Delsarte–Yudin bounds for 43 axes on ℝP³ with the flat-topped repulsion exp(−(r/0.7)³)

N = 43 undirected axes in ℝ⁴ act as classical particles. Two at an angle θ have the distance r = sin θ. (As unit quaternions they are orientations of a rigid body, and θ is half the rotation angle.) The energy E sums exp(−(r/0.7)³) over all 903 pairs, and E₀ is its minimum. Particles may coincide.

Bounds are rounded outwards (lower ones down, upper ones up). Gaps and the slack on the trial come from the printed bounds, and shares of the slack are rounded so that they add up.

Write exp(−(r/0.7)³) as f(t), with t = cos²θ. The zonal polynomials of ℝP³ are P₁ = (4t − 1)/3, P₂ = (16t² − 12t + 1)/5, P₃ = (64t³ − 80t² + 24t − 1)/7, P₄ = (256t⁴ − 448t³ + 240t² − 40t + 1)/9, P₅ = (1024t⁵ − 2304t⁴ + 1792t³ − 560t² + 60t − 1)/11, … By the addition theorem, each structure factor S_k = 1 + (2/43) Σ_pairs P_k(t) is a sum of squares. For h = Σ c_k P_k,
E = 924.5 c₀ − 21.5 h(1) + Σ_pairs (f − h) + 21.5 Σ_(k≥1) c_k S_k,
so E₀ ≥ 924.5 c₀ − 21.5 h(1) if h ≤ f and c₁, c₂, … ≥ 0. Numerically f = 0.208 + 0.623 P₁ + 0.275 P₂ − 0.0248 P₃ − 0.0525 P₄ − 0.0190 P₅ − 0.00445 P₆ + … The negative P₃ term rules out h = f.

Linear programs find h, and interval arithmetic proves h ≤ f. The dual optimum (uncertified) gives a particle w partners at each contact point t, and its first negative S_k shows the least degree worth trying next.
degree | t (w) with w ≥ 0.01 | f(t) | lower bound | next S_k ≤ −0.002 (k ≤ 20) | seconds
1 | 0.232 (42) | 0.141 | 126.9 | S₂ = −6.8 | 0.07
2 | 0 (11.3), 0.257 (28.1), 1 (2.5) | 0.054, 0.155, 1 | 160.831 | S₅ = −0.21 | 0.03
5 | 0 (10.8), 0.25 (28.7), 1 (2.6) | 0.054, 0.151, 1 | 160.836 | – | 0.06

The best of 300 descents puts the particles on 12 sites, to within r = 0.02: 7 sites holding 4 and 5 sites holding 3. Between sites t runs from 0 to 0.407. Its S_k start 0.0062, 0.036, 6.8, 3.4, 2.0, 5.0. Its verified energy gives 160.836 ≤ E₀ ≤ 161.610. Random positions average 187.55, so the correlation energy (the amount that the upper bound saves) is 25.94. Relative to the correlation energy, the gap is 134% at degree 1, 3.0% at 2 and 3.0% at 5.

A short certificate is exactly
h = 0.19721 + 0.5692 P₁ + 0.2335 P₂,
with h ≤ f proved on 19 subintervals. It has h(1) = 0.99991 against f(1) = 1, so E₀ ≥ 160.822. Its slack on the trial is 0.788. From unrounded values, the S_k supply 32.8% of that, including S₁ (9.7%) and S₂ (23.1%). The table shares out the rest, assigning the trial's pairs to the nearest local minimum of f − h.
t | P₁, P₂ | f | h | pairs | share of slack
0 | −0.333, 0.2 | 0.05418 | 0.05418 | 263 | 27.3%
0.257 | 0.009, −0.205 | 0.15456 | 0.15455 | 583 | 39.3%
1 | 1, 1 | 1.00000 | 0.99991 | 57 | 0.6%

The same h gives E₀ ≥ 0.098605N² − 0.499955N for every N.
N | lower | trial's sites × occupancy | upper
41 | 145.25 | 11×3 + 4×2 | 146.31
42 | 152.94 | 1×4 + 10×3 + 4×2 | 154.24
43 | 160.822 | 7×4 + 5×3 | 161.610
44 | 168.90 | 5×4 + 7×3 + 1×2 + 1×1 | 170.13
45 | 177.177 | 6×4 + 7×3 | 178.115

Must particles come close? If all pairs have r ≥ r₀, h ≤ f is only needed there, and degree 20 gives E ≥ 160.873 for r₀ = 0.02, E ≥ 161.060 for r₀ = 0.05 and E ≥ 161.697 for r₀ = 0.1. The last exceeds the upper bound, so every ground state has a pair with r < 0.1.